Temple's bound by hand for the lowest S level of charges −2, −3, +6 with masses 8, 1, 32

Particles 1, 2 and 3 have charges −2, −3, +6 and masses 8, 1, 32, and move in continuous space. With ħ = 1,
H = p₁²/16 + p₂²/2 + p₃²/64 − 12/r₁ − 18/r₂ + 6/r₁₂,
where r₁ and r₂ are measured from particle 3 and p₃ = −p₁ − p₂.
The S sector has L = 0 and even parity. Its continuum starts at E∞ = −460.8, the 1s energy of the pair (1, 3), whose reduced mass is 6.4. Enclose its lowest level E₁ with a single exponential, relative to the binding energy B = E∞ − E₁.

Bounds are rounded outwards (lower ones down, upper ones up). Gaps and the final percentages come from the printed numbers.

Removing the recoil. Particle 3's kinetic energy and a share of particle 1's attraction form a hydrogenic problem, so p₃²/64 − 2.4/r₁ ≥ −32 × 2.4²/2. That leaves an atom with a fixed centre:
H ≥ H′ = p₁²/16 + p₂²/2 − 9.6/r₁ − 18/r₂ + 6/r₁₂ − 92.16

The next level. Removing the positive term 6/r₁₂ lowers the first levels to −622.8 (1s1s), −501.3 (1s2s) and −478.8 (1s3s). On 1s1s and 1s2s, r₁₂ has the matrix D ≈ [0.08623, −0.03045; −0.03045, 0.3341], and by Cauchy–Schwarz 1/r₁₂ is at least the operator that is D⁻¹ on them and 0 elsewhere (Bazley's projection). Adding 6D⁻¹ to their energies gives [−550.905, 6.553; 6.553, −482.744], with eigenvalues −551.53 and −482.12. 1s3s and the higher states stay put, so, rounding down, E₂ ≥ −482.2. With no level in between, (H − E₁)(H + 482.2) ≥ 0, which is Temple's E₁ ≥ ⟨H⟩ − σ²/(−482.2 − ⟨H⟩) for a state with ⟨H⟩ < −482.2 and variance σ².

An uncorrelated function. Take φ = exp(−76.8r₁ − 12r₂), with θᵢ the angle at particle i:
Hφ/φ = −535.05 − 5.625/r₂ + 6/r₁₂ − 28.8 cos θ₃.
Here ⟨1/r₂⟩ = 12, ⟨1/r₁₂⟩ ≈ 11.591 and ⟨cos θ₃⟩ = 0, so ⟨H⟩ ≈ −535.05 − 67.50 + 69.55 = −533. Also ⟨1/r₁₂²⟩ ≈ 253.76, ⟨1/r₂²⟩ = 288, ⟨1/(r₂r₁₂)⟩ = 317952/1369, ⟨cos² θ₃⟩ = 1/3 and ⟨cos θ₃/r₁₂⟩ = 61440/50653. The covariances of 1/r₂, 1/r₁₂ and cos θ₃ are
[144.00, 93.159, 0; 93.159, 119.41, 1.2130; 0, 1.2130, 0.33333].
Weighted by the coefficients in Hφ/φ, the diagonal gives 4556 + 4299 + 276 and the cross terms −6707, so σ² ≈ 2424. Subtracting 2424/50.8 gives −580.8 ≤ E₁ ≤ −533.0.

A correlated function. Take φ = exp(−76.8r₁ − 15r₂ + 2.35r₁₂):
Hφ/φ ≈ −579.92 − 2.53125/r₂ + 3.35625/r₁₂ + 22.56 cos θ₁ + 35.25 cos θ₂ − 36 cos θ₃.
Here ⟨1/r₂⟩ ≈ 12.738, ⟨1/r₁₂⟩ ≈ 12.090, ⟨cos θ₁⟩ ≈ 0.18803, ⟨cos θ₂⟩ ≈ 0.96269 and ⟨cos θ₃⟩ ≈ −0.029457, so ⟨H⟩ ≈ −579.92 − 32.24 + 40.58 + 4.24 + 33.93 + 1.06 = −532.35, which rounds up to −532.3. The covariances of 1/r₂, 1/r₁₂, cos θ₁, cos θ₂ and cos θ₃ are
[166.02, 101.01, 1.3152, −0.80327, 0.024579; 101.01, 126.02, −0.13123, −0.67190, 1.3152; 1.3152, −0.13123, 0.32319, −0.0087487, −0.30934; −0.80327, −0.67190, −0.0087487, 0.012791, −0.010459; 0.024579, 1.3152, −0.30934, −0.010459, 0.33189].
Weighted by the coefficients in Hφ/φ, the diagonal gives 1064 + 1420 + 164 + 16 + 430 and the cross terms −1700, so σ² ≈ 1394. Subtracting 1394/50.1 gives −560.2 ≤ E₁ ≤ −532.3.

For scale, a separate calculation with 111 Hylleraas terms gives −533.5094 ≤ E₁ ≤ −533.5038, whose upper end gives B ≈ 72.7. These are several choices of exp(−αr₁ − βr₂ + γr₁₂), some tuned on a coarse grid:
choice | α, β, γ | E₁ ≤ | σ² | E₁ ≥ | gap/B
hydrogenic | 76.8, 17.4545…, 0 | −519.6 | 7640 | −724 | 2.8
tuned for ⟨H⟩ at γ = 0 | 76.3, 12, 0 | −533.0 | 2450 | −581.3 | 0.66
tuned for Temple at γ = 0 | 76.8, 12, 0 | −533.0 | 2424 | −580.8 | 0.66
tuned for ⟨H⟩ | 76.3, 12, −0.1 | −533.0 | 2540 | −583.0 | 0.69
tuned for Temple | 76.8, 15, 2.35 | −532.3 | 1394 | −560.2 | 0.38
exact cusps | 76.8, 17.4545…, 16/3 | −530.0 | 2829.7 | −589.2 | 0.81

One more term, ψ = (1 + t f) exp(−76.8r₁ − 15r₂ + 2.35r₁₂), with t chosen for the lower bound:
f | t | E₁ ≤ | σ² | E₁ ≥ | gap/B
r₁₂² | −4.6 | −531.2 | 1255 | −556.9 | 0.35
r₁r₂ cos θ₃ | 24 | −533.2 | 722 | −547.4 | 0.20
(r₁ − r₂)² | 2.2 | −532.48 | 1340 | −559.2 | 0.37
r₂² | 14 | −529.7 | 1230 | −555.6 | 0.36
The table leaves out f = r₁₂, r₁r₂, r₁, r₂ and (r₁₂ − r₂), each of which removes under 3% of the lower bound's error. For f = r₁r₂ cos θ₃, in Lehmann's form, E₁ ≥ −482.2 + ‖(H + 482.2)ψ‖²/⟨ψ|H + 482.2|ψ⟩ ≈ −482.2 − (3909 − 48.69t + 0.9977t²)/(50.15 + 0.06757t − 0.001561t²), which at t = 24 is at least −547.4.

Measured from −533.5038, that function's upper bound is 0.42% of B higher and its lower bound 19% lower, against 120% without repulsion. Bazley's small matrix itself gives E₁ ≥ −551.6, which is 25% lower.